A donor in a prolate valley

The masses along x, y and z are 1, 1 and 2. In effective atomic units H = ½p_x² + ½p_y² + 0.25p_z² − 1/r. Enclose E, the second level with L_z = m = 2 and even parity under z → −z, in the 3D continuum.

Bounds are rounded outwards (lower ones down, upper ones up). Gaps and percentages come from the printed numbers.

Lowering every inverse mass to 0.5 leaves a Coulomb level with n = 4, so E ≥ −1/(2·0.5·4²) ≥ −0.06250.

To prove E ≥ ε, show that H − ε has at most one negative eigenvalue. For a share t of the kinetic energy, write H − ε = [t(p² + λ²)/2 − 1/r] + W. The bracket is diagonal in the Sturmians, which are Coulomb functions with the common exponent λ and ⟨1/r⟩ = 1. Its entries are tλn − 1, with n = radial nodes + ℓ + 1, so only the first few are negative. W is a sum of squares ‖Xψ‖². Projecting each Xψ on a few Sturmians can only lower it, and leaves a finite matrix (Bazley–Fox).

Take t = 0.5, λ = 0.38 and ε = −0.03611, so that W = 0.25(p_x² + p_y²) + 0.00001. Drop the last term, which is positive. Let c₁ to c₉ be ψ's coefficients on (nℓ) = 3d, 4d, 5d, 5g, 6d, 6g, 7d, 7g, 7i. The bracket is nonnegative on all others, and on these it gives
  −0.43c₁² − 0.24c₂² − 0.05c₃² − 0.05c₄² + 0.14c₅² + 0.14c₆² + 0.33c₇² + 0.33c₈² + 0.33c₉².
Projected on n ≤ 6, the term in p_x² + p_y² adds
  0.2432(c₁ + (31√6/192)c₂ − 0.03410c₃ + 0.2461c₄ − (√14/56)c₅ + (5√70/448)c₆ − (√14/112)c₇ + 0.03650c₈)²
  + 0.2761(c₂ + 0.4656c₃ − (√42/434)c₄ − (8√21/217)c₅ + 0.2361c₆ − (4√21/217)c₇ + 0.09229c₈)²
  + 0.2837(c₃ − (√3/54)c₄ + (5√6/36)c₅ − (√30/324)c₆ − (2√6/27)c₇ + 0.1982c₈)²
  + 0.2551(c₄ + (6√10/145)c₆ − 0.07904c₈ + 0.4429c₉)²
  + 0.2036(c₅ − (√5/45)c₆ + (2/3)c₇ − (√110/90)c₈)²
  + 0.1223(c₆ + (√22/11)c₈ − 0.1209c₉)²
  + 0.09500(c₇)²
  + 0.09500(c₈)²
  + 0.09500(c₉)².
The sum has the diagonal −0.187, 0.0741, 0.294, 0.220, 0.385, 0.285, 0.527, 0.465, 0.477. Eliminating c₉ down to c₁ gives the pivots 0.477, 0.465, 0.525, 0.278, 0.355, 0.187, 0.252, −0.015, 0.322. With only one negative pivot, E ≥ −0.03611.

Now every square is projected on n ≤ N + 1 and ℓ ≤ max ℓ + 1. The upper bound is Rayleigh–Ritz's on n ≤ N, with its own λ, and both are checked in interval arithmetic.
N | max ℓ | functions | λ | t | lower | upper | gap/binding | seconds, given λ
4 | 3 | 2 | 0.35 | 0.5 | −0.0364 | −0.0333 | 0.090 | 0.04
5 | 4 | 4 | 0.35 | 0.49 | −0.03521 | −0.03384 | 0.040 | 0.04
7 | 6 | 9 | 0.4 | 0.43 | −0.034504 | −0.034412 | 0.0027 | 0.04
9 | 8 | 16 | 0.4 | 0.43 | −0.0344579 | −0.0344485 | 2.7e-4 | 0.04
12 | 11 | 30 | 0.5 | 0.27 | −0.03445204 | −0.03445168 | 1.0e-5 | 0.05
16 | 12 | 54 | 0.6 | 0.19 | −0.034451811 | −0.034451776 | 1.0e-6 | 0.05
The binding energy obeys 0.034451776 ≤ −E ≤ 0.034451811, and relative gaps use its lower end. The earlier lower bounds fall short of the best upper one by 81% (heaviest mass) and 4.8% (the worked projection).

At N = 12 and ε = −0.03445204, W = 0.365(p_x² + p_y²) + 0.115p_z² + 0.00070204. Without the term in p_x² + p_y², the bound is −0.106; without p_z², the bound is −0.0380.

Keeping only the lowest angular momenta, at N = 12 and the same λ, with t searched afresh:
max ℓ | its weight in ψ at N = 16 (uncertified) | lower | upper
2 | 0.96806 | −0.0396 | −0.03365
4 | 0.03027 | −0.03457 | −0.034380
6 | 0.00160 | −0.0344554 | −0.0344478
8 | 6.1e-5 | −0.03445213 | −0.03445155

The best Ritz function's moments (uncertified) are ⟨1/r⟩ ≈ 0.0689, ⟨x² + y²⟩ ≈ 352, ⟨z²⟩ ≈ 56.6, ⟨p_x² + p_y²⟩ ≈ 0.0590 and ⟨p_z²⟩ ≈ 0.0198.

Other levels, bounded the same way:
sector | level | lower | upper | level − E ≥ | ≤
m = 0, even in z | 1 | −0.620761 | −0.620710 | −0.586310 | −0.586258
m = 0, odd in z | 1 | −0.185558 | −0.185557 | −0.151107 | −0.151105
m = 1, even in z | 1 | −0.141712 | −0.141700 | −0.107261 | −0.107248
m = 2, even in z | 1 | −0.060670 | −0.060668 | −0.026219 | −0.026216

Varying the mass along z:
mass along z | binding at least | at most
0.6 | 0.028956 | 0.028958
1.4 | 0.032764 | 0.032765
2 | 0.034451 | 0.034452
2.8 | 0.036232 | 0.036233